Closed walks for free fermions on an open chain of nine sites

Each site has one fermion mode, and the number of particles is free. Enclose the lowest eigenvalue E₀ of
  (a) H = (−c₁†c₂ − c₂†c₃ − c₃†c₄ − c₄†c₅ − c₅†c₆ − c₆†c₇ − c₇†c₈ − c₈†c₉ + h.c.)
  (b) H = (−c₁†c₂ − c₂†c₃ − 2c₃†c₄ − c₄†c₅ − c₅†c₆ − 2c₆†c₇ − c₇†c₈ − c₈†c₉ + h.c.)
  (c) H = (−2c₁†c₂ − c₂†c₃ − 2c₃†c₄ − 2c₄†c₅ − 2c₅†c₆ − 2c₆†c₇ − c₇†c₈ − 2c₈†c₉ + h.c.)

Bounds, including intermediate ones, are rounded outwards (lower ones down, upper ones up). Percentages come from the rounded numbers as printed.

(a) Let T be the one-particle matrix. Filling its negative levels gives E₀ = (tr T − S)/2, with S = tr |T|. S is bounded through the traces of powers of T, which are sums over closed walks. Here tr T = 0. Applied to each site's unit vector, T, T² and T³ give
  site 1 (and 9, in another order): (0, −1, 0, 0, 0, 0, 0, 0, 0), (1, 0, 1, 0, 0, 0, 0, 0, 0), (0, −2, 0, −1, 0, 0, 0, 0, 0)
  site 2 (and 8): (−1, 0, −1, 0, 0, 0, 0, 0, 0), (0, 2, 0, 1, 0, 0, 0, 0, 0), (−2, 0, −3, 0, −1, 0, 0, 0, 0)
  site 3 (and 7): (0, −1, 0, −1, 0, 0, 0, 0, 0), (1, 0, 2, 0, 1, 0, 0, 0, 0), (0, −3, 0, −3, 0, −1, 0, 0, 0)
  site 4 (and 5, 6): (0, 0, −1, 0, −1, 0, 0, 0, 0), (0, 1, 0, 2, 0, 1, 0, 0, 0), (−1, 0, −3, 0, −3, 0, −1, 0, 0)
Their squared norms add up to tr T² = 2 + 2·2 + 2·2 + 3·2 = 16, tr T⁴ = 2·2 + 2·5 + 2·6 + 3·6 = 44 and tr T⁶ = 2·5 + 2·14 + 2·19 + 3·20 = 136. By Hölder's inequality, √((tr T²)³/tr T⁴) ≤ S ≤ √(n tr T²) for n sites. That is √(16³/44) ≤ S ≤ √(9·16), or 9.6483 ≤ S ≤ 12.

By the rows' sums of absolute values, every level has a size x between 0 and 2. Sum over the levels a polynomial that is nonnegative there, and whose only odd power is x:
  (x − 1)²(2 − x)(x + 4) = −x⁴ + 11x² − 18x + 8, so S ≤ (−44 + 11·16 + 8·9)/18 = 34/3 ≤ 11.3334
  (x² − 3x + 2)²(x² + 6x + 11) = x⁶ − 12x⁴ + 75x² − 108x + 44, so S ≤ (136 − 12·44 + 75·16 + 44·9)/108 = 301/27 ≤ 11.1482
  x(2x − 3)²(2 − x)(20x² + 100x + 147) = −80x⁶ + 752x⁴ − 3051x² + 2646x, so S ≥ (80·136 − 752·44 + 3051·16)/2646 ≥ 10.0559
Finally, E₀ = −S/2.

Hence −5.5741 ≤ E₀ ≤ −5.0279, a gap of 11% of the upper bound's depth below the spectrum's mean (at 0). Numerically (uncertified) E₀ ≈ −5.3138, so the upper bound has 52% of the slack.

(b) Here tr T = 0. Applied to each site's unit vector, T, T² and T³ give
  site 1 (and 9): (0, −1, 0, 0, 0, 0, 0, 0, 0), (1, 0, 1, 0, 0, 0, 0, 0, 0), (0, −2, 0, −2, 0, 0, 0, 0, 0)
  site 2 (and 8): (−1, 0, −1, 0, 0, 0, 0, 0, 0), (0, 2, 0, 2, 0, 0, 0, 0, 0), (−2, 0, −6, 0, −2, 0, 0, 0, 0)
  site 3 (and 7): (0, −1, 0, −2, 0, 0, 0, 0, 0), (1, 0, 5, 0, 2, 0, 0, 0, 0), (0, −6, 0, −12, 0, −2, 0, 0, 0)
  site 4 (and 6): (0, 0, −2, 0, −1, 0, 0, 0, 0), (0, 2, 0, 5, 0, 1, 0, 0, 0), (−2, 0, −12, 0, −6, 0, −2, 0, 0)
  site 5: (0, 0, 0, −1, 0, −1, 0, 0, 0), (0, 0, 2, 0, 2, 0, 2, 0, 0), (0, −2, 0, −6, 0, −6, 0, −2, 0)
So tr T² = 2 + 2·2 + 2·5 + 2·5 + 2 = 28, tr T⁴ = 2·2 + 2·8 + 2·30 + 2·30 + 12 = 152 and tr T⁶ = 2·8 + 2·44 + 2·184 + 2·188 + 80 = 928. By Hölder's inequality, √(28³/152) ≤ S ≤ √(9·28), or 12.0175 ≤ S ≤ 15.8746.

Now x ≤ 3:
  (2x − 3)²(3 − x)(x + 6) = −4x⁴ + 99x² − 243x + 162, so S ≤ (−4·152 + 99·28 + 162·9)/243 = 3622/243 ≤ 14.9054
  (2x² − 7x + 5)²(4x² + 28x + 59) = 16x⁶ − 272x⁴ + 2211x² − 3430x + 1475, so S ≤ (16·928 − 272·152 + 2211·28 + 1475·9)/3430 ≤ 14.1945
  x(x − 2)²(3 − x)(7x² + 49x + 100) = −7x⁶ + 131x⁴ − 1012x² + 1200x, so S ≥ (7·928 − 131·152 + 1012·28)/1200 = 373/30 ≥ 12.4333
Finally, E₀ = −S/2.

Hence −7.0973 ≤ E₀ ≤ −6.2166, a gap of 14% of the upper bound's depth below the spectrum's mean (at 0). Numerically E₀ ≈ −6.8578, so the upper bound has 73% of the slack.

(c) Here tr T = 0. Applied to each site's unit vector, T, T² and T³ give
  site 1 (and 9): (0, −2, 0, 0, 0, 0, 0, 0, 0), (4, 0, 2, 0, 0, 0, 0, 0, 0), (0, −10, 0, −4, 0, 0, 0, 0, 0)
  site 2 (and 8): (−2, 0, −1, 0, 0, 0, 0, 0, 0), (0, 5, 0, 2, 0, 0, 0, 0, 0), (−10, 0, −9, 0, −4, 0, 0, 0, 0)
  site 3 (and 7): (0, −1, 0, −2, 0, 0, 0, 0, 0), (2, 0, 5, 0, 4, 0, 0, 0, 0), (0, −9, 0, −18, 0, −8, 0, 0, 0)
  site 4 (and 6): (0, 0, −2, 0, −2, 0, 0, 0, 0), (0, 2, 0, 8, 0, 4, 0, 0, 0), (−4, 0, −18, 0, −24, 0, −8, 0, 0)
  site 5: (0, 0, 0, −2, 0, −2, 0, 0, 0), (0, 0, 4, 0, 8, 0, 4, 0, 0), (0, −4, 0, −24, 0, −24, 0, −4, 0)
So tr T² = 2·4 + 2·5 + 2·5 + 2·8 + 8 = 52, tr T⁴ = 2·20 + 2·29 + 2·45 + 2·84 + 96 = 452 and tr T⁶ = 2·116 + 2·197 + 2·469 + 2·980 + 1184 = 4708. By Hölder's inequality, √(52³/452) ≤ S ≤ √(9·52), or 17.6374 ≤ S ≤ 21.6334.

Now x ≤ 4:
  (x − 2)²(4 − x)(x + 8) = −x⁴ + 44x² − 144x + 128, so S ≤ (−452 + 44·52 + 128·9)/144 = 83/4 = 20.75
  (x² − 5x + 6)²(x² + 10x + 31) = x⁶ − 32x⁴ + 583x² − 1500x + 1116, so S ≤ (4708 − 32·452 + 583·52 + 1116·9)/1500 = 7651/375 ≤ 20.4027
  x(2x − 5)²(4 − x)(36x² + 324x + 845) = −144x⁶ + 4504x⁴ − 56325x² + 84500x, so S ≥ (144·4708 − 4504·452 + 56325·52)/84500 ≥ 18.5922
Finally, E₀ = −S/2.

Hence −10.2014 ≤ E₀ ≤ −9.2961, a gap of 9.7% of the upper bound's depth below the spectrum's mean (at 0). Numerically E₀ ≈ −9.7770, so the upper bound has 53% of the slack.